Extended Bose–Hubbard model on the comb at filling 1/2

Each site of the infinite comb (a backbone of A sites, each with one B site hanging from it) holds any number of bosons, n = b†b. An A site (1/2 of all) has 2 backbone bonds and 1 tooth bond, and a B site has 1 tooth bond.
H = −Σ_backbone K_ij − Σ_tooth K_ij + (2/3) Σ_backbone n_i n_j + (2/3) Σ_tooth n_i n_j + Σ u_i, with K_ij = b_i†b_j + h.c. and u = 2n(n − 1).
Bound e, the lowest energy per site at mean density ⟨n⟩ = 1/2.

Bounds and percentage ranges are rounded outwards (lower ends down, upper ends up). Gaps and other percentages come from the printed numbers.

Anderson's bound writes H as a sum of overlapping cluster Hamiltonians h, each at least its lowest level. A chemical potential handles the density: replacing u by v = u + 0.1n shifts e by 0.05. Each h conserves N = Σ n, so small N can be diagonalized (levels at or near the minimum are rounded down, to certified floors). For the tail of large N, h is bounded by a sum of one-site floors, since ±K_ij ≤ n_i + n_j, and n_i n_j ≥ 0.
A backbone bond has h = −K₁₂ + (2/3)n₁n₂ + (1/3)(v₁ + v₂). On |1, 1⟩, |2, 0⟩ (symmetrized) it is [11/15, −2; −2, 1.4]. For N = 0…4 the lowest levels are 0, −0.9667, −0.961, 0.03, 2.009. For whole n the floor is (2/3)n² − (49/30)n ≥ 2n − 4.9 on each end, so h ≥ 2N − 9.8, which is at least 0.2 from N = 5 on.
A tooth bond, from A to B, has h = −K₁₂ + (2/3)n₁n₂ + (1/3)v₁ + v₂. On |0, 2⟩, |1, 1⟩, |2, 0⟩ it is [4.2, −√2, 0; −√2, 0.8, −√2; 0, −√2, 1.4]. For N = 0…3 the lowest levels are 0, −0.9339, −0.611, 0.958. For whole n the floor is (2/3)n² − (49/30)n ≥ 2n − 4.9 on A and 2n² − 2.9n ≥ 2n − 2.9 on B, so h ≥ 2N − 7.8, which is at least 0.2 from N = 4 on.
So e ≥ −0.05 + 1/2 × (−0.9667) + 1/2 × (−0.9339) ≥ −1.001.

For the star of bonds around an A site, let h be 0.76u + 0.27n at the centre, plus the mean of 0.24u + 0.01n − K + (2/3)n n_centre over its 2 backbone neighbours, plus u + 0.28n − K + (2/3)n n_centre for its tooth neighbour. For N = 0…5 the lowest levels are 0, −1.004, −1.2854, −1.284, −1.022, −0.513, and none is below 0.239 from there to N = 9. For whole n the floor is 1.52n² − 3.25n ≥ 1.2n − 2.93 on the centre, 0.24n² − 0.735n ≥ 1.2n − 3.9 on each of 2 tips and 2n² − 2.72n ≥ 1.2n − 1.92 on one tip, so h ≥ 1.2N − 12.65, which is at least −0.65 from N = 10 on. The stars add up to H with u replaced by u + 0.28n, so e ≥ −0.14 + 1/2 × (−1.2854) ≥ −0.783.

Trial states bound e from above. The best Gutzwiller product of one-site states that was found has probabilities P(0), P(1), … ≈ 0.478, 0.454, 0.065, 0.003, <0.001, … with |⟨b⟩| = 0.73 on A, and 0.606, 0.381, 0.013, <0.001, … with |⟨b⟩| = 0.58 on B. From its unrounded amplitudes, on-site energy 0.1745, neighbours' interaction 0.1974 and hopping −0.9642 give e ≤ −0.592. Products of clusters of 2 sites, holding all the tooth bonds, give −0.642. Matrix-product states of bond dimension 2, 4, 8 and 12 give −0.692, −0.704, −0.706 and −0.706.

In the table, a cluster's bonds first have equal weights within a class, each with its share of its ends. Then each u, n, K_ij and n_i n_j gets its own weight. The chemical potential is optimized for every entry. Sectors up to the listed N (lower for a row's smaller clusters) are certified one by one, on symmetric states, which hold the lowest level by Perron–Frobenius. A double star is a bond and every bond that touches it. Gaps from the reweighted bounds to −0.706 are relative to T = 0.980, the size of the hopping energy in the matrix-product state.
clusters | sites | N ≤ | states in the largest sector | e ≥ (equal) | e ≥ (reweighted) | gap | seconds
bonds | 2, 2 | 24 | 25 | −1.001 | −1.001 | 30% | 0.2
stars | 4 | 10 | 161 | −0.794 | −0.783 | 7.9% | 0.2
sections 2 sites long | 4 | 10 | 146 | −0.827 | −0.827 | 12% | 0.1
sections 3 sites long | 6 | 15 | 7872 | −0.767 | −0.758 | 5.3% | 2
double stars | 6, 4 | 15 | 7752 | −0.772 | −0.746 | 4.1% | 2

Once averaged over the lattice's symmetries, a state has the same ⟨n⟩, ⟨u⟩ and ⟨K⟩ throughout each class, and reweighting exploits that. The optimum of the equally weighted double stars has these uncertified averages (leaving out a cluster whose bonds' best weights are nearly 0, where any missing share lies):
part | averages | its best share of the class's u or K
α: 2 A sites of degree 3 | ⟨n⟩ = 0.61, ⟨u⟩ = 0.24 | 0.90
β: 2 A sites of degree 1 | ⟨n⟩ = 0.48, ⟨u⟩ = 0.11 | 0.09
γ: 2 B sites of degree 1 | ⟨n⟩ = 0.42, ⟨u⟩ = 0.03 | 1.00
1 backbone bond α–α | ⟨K⟩ = 1.00 | 0.65
2 backbone bonds α–β | ⟨K⟩ = 1.02 | 0.34
2 tooth bonds α–γ | ⟨K⟩ = 0.97 | 1.00
After reweighting, ⟨u⟩ = 0.23 on A sites, ⟨u⟩ = 0.03 on B sites, ⟨K⟩ = 1.08 on backbone bonds and ⟨K⟩ = 0.93 on tooth bonds. Leaving the weights of n, of u or of the bonds unoptimized gives −0.749, −0.760 or −0.767. With all weights free, also making equivalent sites agree on every P(n) up to n = 4 gives −0.745. Thus −0.745 ≤ e ≤ −0.706, and the Gutzwiller bound is too high by 11% to 16% of T.

With the hopping scaled by s, using reweighted double stars:
s | e ≥ | Gutzwiller e ≤ | its largest |⟨b⟩|
1/4 | −0.113 | −0.019 | 0.45
1/2 | −0.287 | −0.163 | 0.60
3/4 | −0.504 | −0.362 | 0.68
5/4 | −1.004 | −0.841 | 0.77
3/2 | −1.273 | −1.103 | 0.79
2 | −1.831 | −1.649 | 0.82
As e is concave in s, the true hopping energy at s = 1 is at least (−1.831 + 0.706)/1 = −1.125 and at most (−0.706 + 0.287)/0.5 = −0.838.